Ground-state bootstrap of a Fermi–Pasta–Ulam–Tsingou chain with fixed ends

On the whole of ℝ³, with ħ = 1, H = ½(p_x² + p_y² + p_z²) + V and
  V = 0.5[x² + (y − x)² + (z − y)² + z²] + 0.1[x⁴ + (y − x)⁴ + (z − y)⁴ + z⁴] + y².
Bound the ground energy E₀ on both sides.

Bounds, including derived ones, are rounded outwards (lower ones down, upper ones up). Widths, growth factors and percentages come from the printed numbers, and keep two significant digits.

Expanded, V = 0.2x⁴ − 0.4x³y + 0.6x²y² − 0.4xy³ + 0.2y⁴ − 0.4y³z + 0.6y²z² − 0.4yz³ + 0.2z⁴ + x² − xy + 2y² − yz + z². The ground state is invariant under (x, y, z) → (−x, −y, −z) and (x, z) → (z, x). The partial derivatives of V are
  V_x = 0.8x³ − 1.2x²y + 1.2xy² − 0.4y³ + 2x − y
  V_y = −0.4x³ + 1.2x²y − 1.2xy² + 0.8y³ − 1.2y²z + 1.2yz² − 0.4z³ − x + 4y − z
  V_z = −0.4y³ + 1.2y²z − 1.2yz² + 0.8z³ − y + 2z
Stationarity, ⟨[H, O]⟩ = 0, gives
  O = xp_x: ⟨p_x²⟩ = 0.8⟨x⁴⟩ − 1.2⟨x³y⟩ + 1.2⟨x²y²⟩ − 0.4⟨xy³⟩ + 2⟨x²⟩ − ⟨xy⟩
  O = yp_y: ⟨p_y²⟩ = −0.4⟨x³y⟩ + 1.2⟨x²y²⟩ − 1.2⟨xy³⟩ + 0.8⟨y⁴⟩ − 1.2⟨y³z⟩ + 1.2⟨y²z²⟩ − 0.4⟨yz³⟩ − ⟨xy⟩ + 4⟨y²⟩ − ⟨yz⟩
  O = xp_y − yp_x: −0.4⟨x⁴⟩ + 0.4⟨x³y⟩ − 0.4⟨xy³⟩ − 1.2⟨xy²z⟩ + 1.2⟨xyz²⟩ − 0.4⟨xz³⟩ + 0.4⟨y⁴⟩ − ⟨x²⟩ + 2⟨xy⟩ − ⟨xz⟩ + ⟨y²⟩ = 0
  O = yp_z − zp_y: 0.4⟨x³z⟩ − 1.2⟨x²yz⟩ + 1.2⟨xy²z⟩ − 0.4⟨y⁴⟩ + 0.4⟨y³z⟩ − 0.4⟨yz³⟩ + 0.4⟨z⁴⟩ + ⟨xz⟩ − ⟨y²⟩ − 2⟨yz⟩ + ⟨z²⟩ = 0
So E₀ = ⟨ε⟩, with ε = 0.6x⁴ − 1.2x³y + 1.8x²y² − 1.2xy³ + 0.6y⁴ − 1.2y³z + 1.8y²z² − 1.2yz³ + 0.6z⁴ + 2x² − 2xy + 4y² − 2yz + 2z².

Every state has ⟨O†O⟩ ≥ 0, and the ground state also has ⟨O†[H, O]⟩ ≥ 0, as O cannot lower its energy. For O = ∂_x + W, with a polynomial W, these are ⟨P⟩ ≥ 0 and ⟨N⟩ ≥ 0, where
  P = xV_x + W² − W_x, N = ½V_xx − 2WV_x + 0.5|∇W|², and likewise in the other variables.

From below:
  O = ∂_x + 1.5x − 0.35y − 0.04z: P₁ = 0.8x⁴ − 1.2x³y + 1.2x²y² − 0.4xy³ + 4.25x² − 2.05xy − 0.12xz + 0.1225y² + 0.028yz + 0.0016z² − 1.5
  O = ∂_y − 0.35x + 2y − 0.35z: P₂ = −0.4x³y + 1.2x²y² − 1.2xy³ + 0.8y⁴ − 1.2y³z + 1.2y²z² − 0.4yz³ + 0.1225x² − 2.4xy + 0.245xz + 8y² − 2.4yz + 0.1225z² − 2
  O = ∂_z − 0.04x − 0.35y + 1.5z: P₃ = −0.4y³z + 1.2y²z² − 1.2yz³ + 0.8z⁴ + 0.0016x² + 0.028xy − 0.12xz + 0.1225y² − 2.05yz + 4.25z² − 1.5
  ε − 0.5P₁ − 0.5P₂ − 0.5P₃ = 0.2x⁴ − 0.4x³y + 0.6x²y² − 0.4xy³ + 0.2y⁴ − 0.4y³z + 0.6y²z² − 0.4yz³ + 0.2z⁴ − 0.18705x² + 0.211xy − 0.0025xz − 0.1225y² + 0.211yz − 0.18705z² + 2.5
This equals 2.406 + vᵀGv, where the positive pivots of G's Gaussian elimination show that it is a sum of squares:
  v = (z², yz, y², xz, xy, x², 1), G = [0.2, −0.2, 0.058, 0, −0.01, −0.003, −0.093525; −0.2, 0.484, −0.2, 0.01, 0.01, −0.01, 0.1055; 0.058, −0.2, 0.2, −0.01, −0.2, 0.058, −0.06125; 0, 0.01, −0.01, 0.006, 0.01, 0, −0.00125; −0.01, 0.01, −0.2, 0.01, 0.484, −0.2, 0.1055; −0.003, −0.01, 0.058, 0, −0.2, 0.2, −0.093525; −0.093525, 0.1055, −0.06125, −0.00125, 0.1055, −0.093525, 0.094], pivots ≈ 0.20, 0.28, 0.11, 0.0054, 0.14, 0.087, 0.0044
Hence E₀ ≥ 2.406.

From above:
  O = ∂_x + 1.76x − 0.137y + 0.071z: N₄ = −2.816x⁴ + 4.4432x³y − 0.1136x³z − 4.5528x²y² + 0.1704x²yz + 1.7368xy³ − 0.1704xy²z − 0.1096y⁴ + 0.0568y³z − 5.84x² + 2.868xy − 0.284xz + 0.326y² + 0.142yz + 2.560705
  O = ∂_y − 0.137x + 2.28y − 0.137z: N₅ = −0.1096x⁴ + 2.1528x³y − 0.1096x³z − 5.8008x²y² + 0.3288x²yz + 5.6912xy³ − 0.6576xy²z + 0.3288xyz² − 0.1096xz³ − 3.648y⁴ + 5.6912y³z − 5.8008y²z² + 2.1528yz³ − 0.1096z⁴ + 0.326x² + 4.456xy − 0.548xz − 17.04y² + 4.456yz + 0.326z² + 4.617969
  O = ∂_z + 0.071x − 0.137y + 1.76z: N₆ = 0.0568xy³ − 0.1704xy²z + 0.1704xyz² − 0.1136xz³ − 0.1096y⁴ + 1.7368y³z − 4.5528y²z² + 4.4432yz³ − 2.816z⁴ + 0.142xy − 0.284xz + 0.326y² + 2.868yz − 5.84z² + 2.560705
  −ε − 0.34N₄ − 0.25N₅ − 0.34N₆ = 0.38484x⁴ − 0.848888x³y + 0.066024x³z + 1.198152x²y² − 0.140136x²yz − 0.832624xy³ + 0.280272xy²z − 0.140136xyz² + 0.066024xz³ + 0.386528y⁴ − 0.832624y³z + 1.198152y²z² − 0.848888yz³ + 0.38484z⁴ − 0.0959x² − 0.1374xy + 0.33012xz + 0.03832y² − 0.1374yz − 0.0959z² − 2.89577165
This equals −3.01 + vᵀGv:
  v = (z², yz, y², xz, xy, x², 1), G = [0.38484, −0.424444, 0.05, 0.033012, 0.26, −0.23, −0.04795; −0.424444, 1.098152, −0.416312, −0.330068, 0, 0.26, −0.0687; 0.05, −0.416312, 0.386528, 0.140136, −0.416312, 0.05, 0.01916; 0.033012, −0.330068, 0.140136, 0.46, −0.330068, 0.033012, 0.16506; 0.26, 0, −0.416312, −0.330068, 1.098152, −0.424444, −0.0687; −0.23, 0.26, 0.05, 0.033012, −0.424444, 0.38484, −0.04795; −0.04795, −0.0687, 0.01916, 0.16506, −0.0687, −0.04795, 0.11422835], pivots ≈ 0.38, 0.63, 0.17, 0.31, 0.084, 0.13, 0.0065
Hence E₀ ≤ 3.01.

Give weight 1 to x, y and z and weight 2 to each momentum. Both conditions, for all O up to a total weight, and stationarity, for products of two such O, form a semidefinite program in the moments. Its least and greatest ⟨H⟩ bound E₀, and its duals are checked exactly. The width between the bounds is relative to the zero-point energy, E₀ − min V ≈ 2.56.

constraints | free moments | lower | upper | width | seconds
⟨V⟩ with position moments only | 13 | 0 | none | — | 0.02
weight 2, without ⟨O†[H, O]⟩ ≥ 0 | 12 | 2.43 | none | — | 0.03
weight 2 (13 operators) | 12 | 2.43 | 2.74 | 0.12 | 0.05
weight 3 (32 operators) | 32 | 2.56388 | 2.5683 | 0.0017 | 0.1
weight 4 (71 operators) | 65 | 2.56407206 | 2.5640805 | 3.3×10⁻⁶ | 1
weight 5 (140 operators) | 129 | 2.56407238 | 2.56407240 | 7.8×10⁻⁹ | 9

Trial states give E₀ ≤ 2.655 (Hartree product) and E₀ ≤ 2.56407239 (24 oscillator states a variable). The bootstrap's upper bound passes the first at weight 3.

With constraints left out at weight 3, each bound's distance from the opposite end of the best interval, [2.56407238, 2.56407239], grows by the factor in brackets:

restriction | lower | upper
no O above weight 2 mixes variables | 2.524 (×210) | 2.618 (×13)
no O above weight 2 mixes three variables | 2.56387 (×1.1) | 2.5683 (×1.0)
⟨O†O⟩ only without momenta | 1.71 (×4400) | 2.68 (×27)
⟨O†[H, O]⟩ ≥ 0 only to weight 2, stationarity kept | 2.43 (×700) | 2.74 (×42)
no O of weight 3 acts on y | 2.518 (×240) | 2.625 (×14)

The same constraints bound other means. The further columns are uncertified.

mean of | certified at weight 3 | a loose optimum at weight 2, without ⟨O†[H, O]⟩ ≥ 0 | Hartree product state
x² | [0.3180, 0.3198] | 0.35 | 0.29
y² | [0.25344, 0.25406] | 0.27 | 0.22
xy | [0.06345, 0.06410] | 0.064 | 0 within 10⁻⁴
xz | [0.0244, 0.0257] | 0.025 | 0 within 10⁻⁴
x⁴ | [0.2968, 0.3035] | 0.13 | 0.25
p_x² | [0.8259, 0.8289] | 0.74 | 0.86

O = x + 0.86y + z − 0.02x³ − 0.01x²y − 0.01yz² − 0.02z³ has zero mean, ⟨O[H, O]⟩ ≤ 1.325 and ⟨O²⟩ ≥ 1.0568, so E₁ − E₀ ≤ 1.254 (diagonalization gives 1.250). The variance of y is at least 0.253, so the dipole sum rule makes its polarizability at least 4 × 0.253² ≥ 0.256. A Gaussian with variances 0.29, 0.22 and 0.29 gives E₀ ≤ 2.6568, above the best upper bound by 3.6% of the zero-point energy.